The anatomy of a DQG certificate for chlorous acid (HOClO), (14e, 10o)

The model geometry is C1, with these bond lengths in Å: Cl–O1 1.72; Cl–O2 1.52; O1–H 0.97. Angles: O2–Cl–O1 114°, H–O1–Cl 104°. Dihedral: H–O1–Cl–O2 75°. H is the Coulomb Hamiltonian of 14 electrons in the 10 natural orbitals of a singlet CASSCF/cc-pVDZ solution, with 10 inner orbitals kept full. This finite model is defined by its integrals in double precision, and its lower bounds say nothing about the continuum.

Orbitals (main atomic weights):
1: mainly s; Cl 3s 54%, O2 2s 39%
2: mixed; O2 2s 49%, Cl 3s 21%
3: on O1; O1 2p 78%, Cl 3s 10%
4: mixed; Cl 3p 44%, O2 2p 26%
5: σ(O1–H); O1 2p 61%, H 1s 27%
6: σ(Cl–O2); O2 2p 51%, Cl 3p 40%
7: nonbonding; O2 2p 52%, O1 2p 40%
8: σ*(Cl–O1); Cl 3p 39%, O1 2p 30%
9: σ*(Cl–O2); Cl 3p 43%, O2 2p 38%
10: σ*(O1–H); H 1s 60%, O1 2p 22%, non-valence 10%

The determinant Φ with occupations |2222222000⟩ lies at −609.5653 hartree. E is H's lowest singlet eigenvalue, in millihartree (mEh) from there, and −E will be called the correlation energy. Which spin and symmetry blocks of the D, Q and G conditions carry the lower bound, and which squares hold its slack?

Energy bounds are rounded outwards (lower ones down, upper ones up). The gaps and percentages that follow come from the printed numbers, except the channels' shares in Φ and Ψ, which are rounded to add up to 100%.

⟨H⟩ is linear in the one- and two-electron density matrices (the moments), so its minimum under conditions that every state obeys is a lower bound, here certified in interval arithmetic. The minimizing moments are called the optimum. With annihilators a, occupations n = a†a and their total N, ⟨B†B⟩ ≥ 0 for any linear combination B of monomials aa (D), a†a† (Q) or a†a (G). The moments are spin-invariant, and obey the sum rules ⟨X(N − 14)⟩ = ⟨XS_z⟩ = 0 for X = 1 or a†a. So the 14 electrons form 28 singlet and 63 triplet pairs, and the 6 holes 6 and 9. The singlet operators are P(p,q) = (a_p↑a_q↓ + a_q↑a_p↓)/√2, P(p,p) = a_p↑a_p↓ and C(p,q) = (a†_p↑a_q↑ + a†_p↓a_q↓)/√2, and the triplets are represented by R(p,q) = a_p↑a_q↑ and M(p,q) = a†_p↑a_q↓. Each condition thus splits into a singlet and a triplet channel, which are matrices with a row for each operator.

Full CI (4,950 singlet functions) gives a state Ψ with the leading weights |2222222000⟩ 0.917, |2222220200⟩ 0.027, |2222211110⟩ 0.012, |2222202020⟩ 0.0079, |2222022002⟩ 0.0073, |2221212110⟩ 0.0061 and occupations 1.999, 1.998, 1.993, 1.980, 1.975, 1.960, 1.922, 0.099, 0.049, 0.025. Ψ proves E ≤ −130.88 and is numerically exact, so a lower bound's gap to that is its own slack. DQG gives E ≥ −140.69 in 7.6 s, a gap of 9.81 mEh, or 7.5% of the correlation energy.

The multipliers found write H − L = Σ w B†B, with L the bound and w ≥ 0 in mEh, up to the sum rules and the spin average. So in Φ the squares add up to −L = 140.69 mEh. These are the largest, with the leading terms of each normalized B (all such details are uncertified).
block | terms of B that annihilate Φ | its other terms | w | ⟨B†B⟩ in Φ | product
G singlet | 0.40 C(10,10) − 0.37 C(7,8) + 0.30 C(5,10) + … | 0.36 C(5,5) − 0.20 C(6,6) + 0.16 C(3,3) − 0.14 C(2,2) − 0.14 C(1,1) + … | 2116 | 0.023 | 48.7
G singlet | 0.64 C(5,10) − 0.49 C(6,9) − 0.34 C(4,8) + … | −0.10 C(8,4) − 0.08 C(9,6) + 0.08 C(7,7) + 0.07 C(10,5) − 0.07 C(4,4) + … | 1155 | 0.024 | 27.7
G singlet | 0.61 C(5,10) + 0.39 C(6,9) + 0.30 C(4,8) + … | −0.24 C(5,5) + 0.08 C(4,4) + 0.07 C(9,6) − 0.07 C(8,7) + 0.05 C(6,6) + … | 987 | 0.014 | 13.8
G singlet | 0.51 C(7,8) + 0.36 C(4,8) + 0.33 C(10,10) + … | 0.29 C(5,5) − 0.11 C(7,7) + 0.11 C(8,7) − 0.05 C(2,2) − 0.05 C(3,3) + … | 354 | 0.016 | 5.66
That is 68% of the sum.

In Ψ they add up to the gap, and the bound would be exact if every B annihilated Ψ. These are the largest there.
block | terms of B that annihilate Φ | its other terms | w | ⟨B†B⟩ in Ψ | product
G singlet | 0.40 C(10,10) − 0.37 C(7,8) + 0.30 C(5,10) + … | 0.36 C(5,5) − 0.20 C(6,6) + 0.16 C(3,3) − 0.14 C(2,2) − 0.14 C(1,1) + … | 2116 | 0.00076 | 1.61
G singlet | 0.64 C(5,10) − 0.49 C(6,9) − 0.34 C(4,8) + … | −0.10 C(8,4) − 0.08 C(9,6) + 0.08 C(7,7) + 0.07 C(10,5) − 0.07 C(4,4) + … | 1155 | 0.00073 | 0.843
G singlet | 0.61 C(5,10) + 0.39 C(6,9) + 0.30 C(4,8) + … | −0.24 C(5,5) + 0.08 C(4,4) + 0.07 C(9,6) − 0.07 C(8,7) + 0.05 C(6,6) + … | 987 | 0.00066 | 0.651
G singlet | 0.51 C(7,8) + 0.36 C(4,8) + 0.33 C(10,10) + … | 0.29 C(5,5) − 0.11 C(7,7) + 0.11 C(8,7) − 0.05 C(2,2) − 0.05 C(3,3) + … | 354 | 0.0013 | 0.460
That is 36% of the sum.

Each channel's share of those two sums, over all its squares before rounding, and the bound without it:
channel | rows | in Φ | in Ψ | E ≥ without it | factor on the gap
D singlet | 55 | 2% | 3% | −141.85 | ×1.12
D triplet | 45 | < 1% | < 1% | −140.69 | ×1.00
Q singlet | 55 | 15% | 13% | −166.5 | ×3.63
Q triplet | 45 | 1% | 13% | −148.43 | ×1.79
G singlet | 100 | 70% | 57% | −892 | ×77.6
G triplet | 100 | 12% | 14% | −149.07 | ×1.85

Without the G singlet, the optimum violates G, for example on orbitals 7 [nonbonding], 8 [σ*(Cl–O1)] and 10 [σ*(O1–H)]. Take B₁ = n₁₀↓, B₂ = a†₈↓a₇↓ and B₃ = a†₇↑a₈↑.
rounded mean of | Ψ | optimum
B₁†B₁ = n₁₀↓ | 0.012 | 0.505
B₂†B₂ = n₇↓(1−n₈↓) = n₇↓ − n₇↓n₈↓ | 0.950 | 0.368
B₃†B₃ = (1−n₇↑)n₈↑ = n₈↑ − n₇↑n₈↑ | 0.038 | 0.261
B₁†B₂ = n₁₀↓a†₈↓a₇↓ | 0.000 | 0.171
B₁†B₃ = n₁₀↓a†₇↑a₈↑ | 0.000 | 0.203
B₂†B₃ = a†₇↓a₈↓a†₇↑a₈↑ = a†₇↑a†₇↓a₈↓a₈↑ | −0.161 | −0.325
For B = B₁ − B₂ − B₃, the last column gives ⟨B†B⟩ = 0.505 + 0.368 + 0.261 − 2×0.171 − 2×0.203 − 2×0.325 = −0.264, against 0.678 in Ψ.

Without the Q singlet, the optimum violates Q, for example on orbitals 4 [mixed], 7 [nonbonding] and 8 [σ*(Cl–O1)]. Take B₁ = a†₈↑a†₈↓, B₂ = a†₇↑a†₇↓ and B₃ = a†₄↑a†₄↓.
rounded mean of | Ψ | optimum
B₁†B₁ = (1−n₈↑)(1−n₈↓) = 1 − n₈↑ − n₈↓ + n₈↑n₈↓ | 0.936 | 0.905
B₂†B₂ = (1−n₇↑)(1−n₇↓) = 1 − n₇↑ − n₇↓ + n₇↑n₇↓ | 0.029 | 0.032
B₃†B₃ = (1−n₄↑)(1−n₄↓) = 1 − n₄↑ − n₄↓ + n₄↑n₄↓ | 0.003 | 0.004
B₁†B₂ = a₈↓a₈↑a†₇↑a†₇↓ = a†₇↑a†₇↓a₈↓a₈↑ | −0.161 | −0.196
B₁†B₃ = a₈↓a₈↑a†₄↑a†₄↓ = a†₄↑a†₄↓a₈↓a₈↑ | −0.051 | −0.098
B₂†B₃ = a₇↓a₇↑a†₄↑a†₄↓ = a†₄↑a†₄↓a₇↓a₇↑ | 0.009 | −0.023
For B = B₁ + 2B₂ + 2B₃, the last column gives ⟨B†B⟩ = 0.905 + 4×0.032 + 4×0.004 − 4×0.196 − 4×0.098 − 8×0.023 = −0.311, against 0.288 in Ψ.

Without the G triplet, the optimum violates G, for example on orbitals 7 [nonbonding] and 8 [σ*(Cl–O1)]. Take B₁ = a†₈↑a₇↓ and B₂ = a†₇↑a₈↓.
rounded mean of | Ψ | optimum
B₁†B₁ = n₇↓(1−n₈↑) = n₇↓ − n₇↓n₈↑ | 0.941 | 0.928
B₂†B₂ = (1−n₇↑)n₈↓ = n₈↓ − n₇↑n₈↓ | 0.030 | 0.029
B₁†B₂ = a†₇↓a₈↑a†₇↑a₈↓ = −a†₇↑a†₇↓a₈↓a₈↑ | 0.161 | 0.176
In the last column the cross term's size exceeds the Cauchy–Schwarz limit √(0.928×0.029) = 0.164. For B = B₁ − 5B₂, ⟨B†B⟩ = 0.928 + 25×0.029 − 10×0.176 = −0.107, against 0.081 in Ψ.

Without the Q triplet, the optimum violates Q, for example on orbitals 6 [σ(Cl–O2)] and 9 [σ*(Cl–O2)]. For B = a†₆↑a†₉↑, B†B = (1−n₆↑)(1−n₉↑) = 1 − n₆↑ − n₉↑ + n₆↑n₉↑ has the mean 0.0007 in Ψ, but −0.0015 in that optimum.

Without the D singlet, the optimum violates D, for example on orbitals 7 [nonbonding], 8 [σ*(Cl–O1)] and 10 [σ*(O1–H)]. Take B₁ = a₇↓a₇↑, B₂ = a₈↓a₈↑ and B₃ = a₁₀↓a₁₀↑.
rounded mean of | Ψ | optimum
B₁†B₁ = n₇↑n₇↓ | 0.950 | 0.949
B₂†B₂ = n₈↑n₈↓ | 0.035 | 0.038
B₃†B₃ = n₁₀↑n₁₀↓ | 0.009 | 0.011
B₁†B₂ = a†₇↑a†₇↓a₈↓a₈↑ | −0.161 | −0.171
B₁†B₃ = a†₇↑a†₇↓a₁₀↓a₁₀↑ | −0.004 | −0.031
B₂†B₃ = a†₈↑a†₈↓a₁₀↓a₁₀↑ | 0.002 | −0.009
For B = B₁ + 4B₂ + 4B₃, the last column gives ⟨B†B⟩ = 0.949 + 16×0.038 + 16×0.011 − 8×0.171 − 8×0.031 − 32×0.009 = −0.171, against 0.398 in Ψ.